Bounds on the charge gap of a C₁₂H₁₂ non-Kekulé diradical with one square in the Hubbard model

The molecule is C₁₂H₁₂, with the SMILES [CH2]C([CH2])=C(C=C)C=CC1=CC=C1. Its 12 carbons, numbered in that order, have one π orbital each, and the 12 bonds are 1–2–3, 4–5–6, 7–8–9–10–11–12, 2–4, 4–7 and 9–12. The Hamiltonian is H = −t Σ hᵢⱼ + U Σ nᵢ↑nᵢ↓, where hᵢⱼ = Σσ (c†ᵢσ cⱼσ + h.c.) hops along a bond. Here t = 1 and U = 3, so energies are in units of t.

E(N) is the lowest energy of this finite lattice model with N π electrons and any spin. We bound Δ = E(13) + E(11) − 2E(12), the model's ionization energy less its electron affinity.

Bounds are rounded outwards (lower ones down, upper ones up). Differences and percentages come from the printed numbers.

The Hückel levels are ±2.232, ±2.038, ±1.271, ±1.070, ±0.323 and 0 (twice), so 12 free electrons leave an open shell, with two in the two orbitals at 0. The graph is bipartite, so particle–hole symmetry gives E(13) = E(11) + 3.

energy | N = 11 | N = 12 | N = 13 | second difference
free electrons | −13.868 | −13.868 | −13.868 | 0.000
least interaction energy | 0 | 0 | 3 | 3
best determinant found (upper bounds) | −7.570 | −6.776 | −4.570 | 1.412
Lanczos vector (upper bounds) | −8.635 | −7.692 | −5.635 | 1.114

The Lanczos vectors have spins 1/2, 1 and 1/2. To prove Δ > 0, lower bounds on E(11) and E(13) must add up to more than 2×(−7.692) = −15.384. For each N we minimize ⟨H⟩ over moments for which ⟨A†B⟩ is a positive semidefinite matrix and ⟨A†(Σnᵢ − N)⟩ = 0, averaging over the four permutations of the atoms that preserve H, and verify the dual solution in interval arithmetic. For N = 11 and 13 every multiplet has a member with total Sᶻ = ½, so that is fixed too. Rung 0 draws A and B from 1, cᵢσ, nᵢ, nᵢ↑nᵢ↓, cᵢ↑cᵢ↓ and the spins Sᵢ, and each later rung adds a family, all together with adjoints, spin-rotated images and i ↔ j.

rung | added | most moments | seconds | E(11) ≥ | E(12) ≥ | E(13) ≥ | Δ ≥ | Δ ≤
0 | – | 635 | 1 | −13.869 | −13.869 | −10.869 | −9.354 | 13.468
1 | nᵢ↓cᵢ↑ on the 12 atoms | 913 | 1.4 | −9.821 | −8.751 | −6.821 | −1.258 | 3.232
2 | Sᶻᵢcⱼ↑ + S⁻ᵢcⱼ↓ on the 12 bonds | 1839 | 7.9 | −9.208 | −8.133 | −6.208 | −0.032 | 1.996
3 | Sᶻᵢcₖ↑ + S⁻ᵢcₖ↓ on the 13 pairs i, k two bonds apart | 3544 | 41 | −8.967 | −7.918 | −5.967 | 0.450 | 1.566

Rung 3 is the first to prove Δ > 0. By the last, 12 electrons are favoured over both 11 and 13 for every chemical potential between −7.692 + 8.967 = 1.275 and −5.967 + 7.692 = 1.725. The last brackets on the three energies are 0.332, 0.226 and 0.332 wide, which makes that on Δ 1.116 wide, or 100% of the trial states' |Δ|.

Rung 2 gives these bounds when it is told less about the sector.

rung 2 with | E(11) ≥ | E(12) ≥ | E(13) ≥ | Δ ≥ | Δ ≤
no condition on Sᶻ | −9.228 | −8.133 | −6.228 | −0.072 | 1.996
only ⟨Σnᵢ⟩ = N | −9.228 | −8.133 | −6.228 | −0.072 | 1.996

These are some of the last rung's uncertified moments, with the symmetry-averaged trial states' in brackets.

moment | N = 11 | N = 12 | N = 13
⟨n₁⟩ | 0.926 (0.955) | 1.000 (1.000) | 1.074 (1.045)
⟨n₂⟩ | 0.917 (0.944) | 1.000 (1.000) | 1.083 (1.056)
⟨n₄⟩ | 0.879 (0.813) | 1.000 (1.000) | 1.121 (1.187)
⟨n₅⟩ | 0.937 (0.927) | 1.000 (1.000) | 1.062 (1.073)
⟨n₆⟩ | 0.931 (0.901) | 1.000 (1.000) | 1.069 (1.099)
⟨n₇⟩ | 0.893 (0.871) | 1.000 (1.000) | 1.107 (1.129)
⟨n₈⟩ | 0.895 (0.862) | 1.000 (1.000) | 1.105 (1.138)
Σ⟨nᵢ↑nᵢ↓⟩ | 1.021 (1.109) | 1.351 (1.399) | 2.021 (2.109)

For other values of U rung 2 gives:

U | E(11) | E(12) | E(13) | Δ ≥ | trial Δ | Δ ≤
1 | [−11.807, −11.600] | [−11.480, −11.350] | [−10.807, −10.600] | 0.086 | 0.500 | 0.760
2 | [−10.325, −9.899] | [−9.595, −9.297] | [−8.325, −7.899] | −0.056 | 0.796 | 1.392
4 | [−8.350, −7.657] | [−6.994, −6.470] | [−4.350, −3.657] | 0.240 | 1.626 | 2.674
8 | [−6.347, −5.441] | [−4.317, −3.797] | [1.653, 2.559] | 2.900 | 4.712 | 5.752
16 | [−4.875, −3.904] | [−2.341, −2.009] | [11.125, 12.096] | 10.268 | 12.210 | 12.874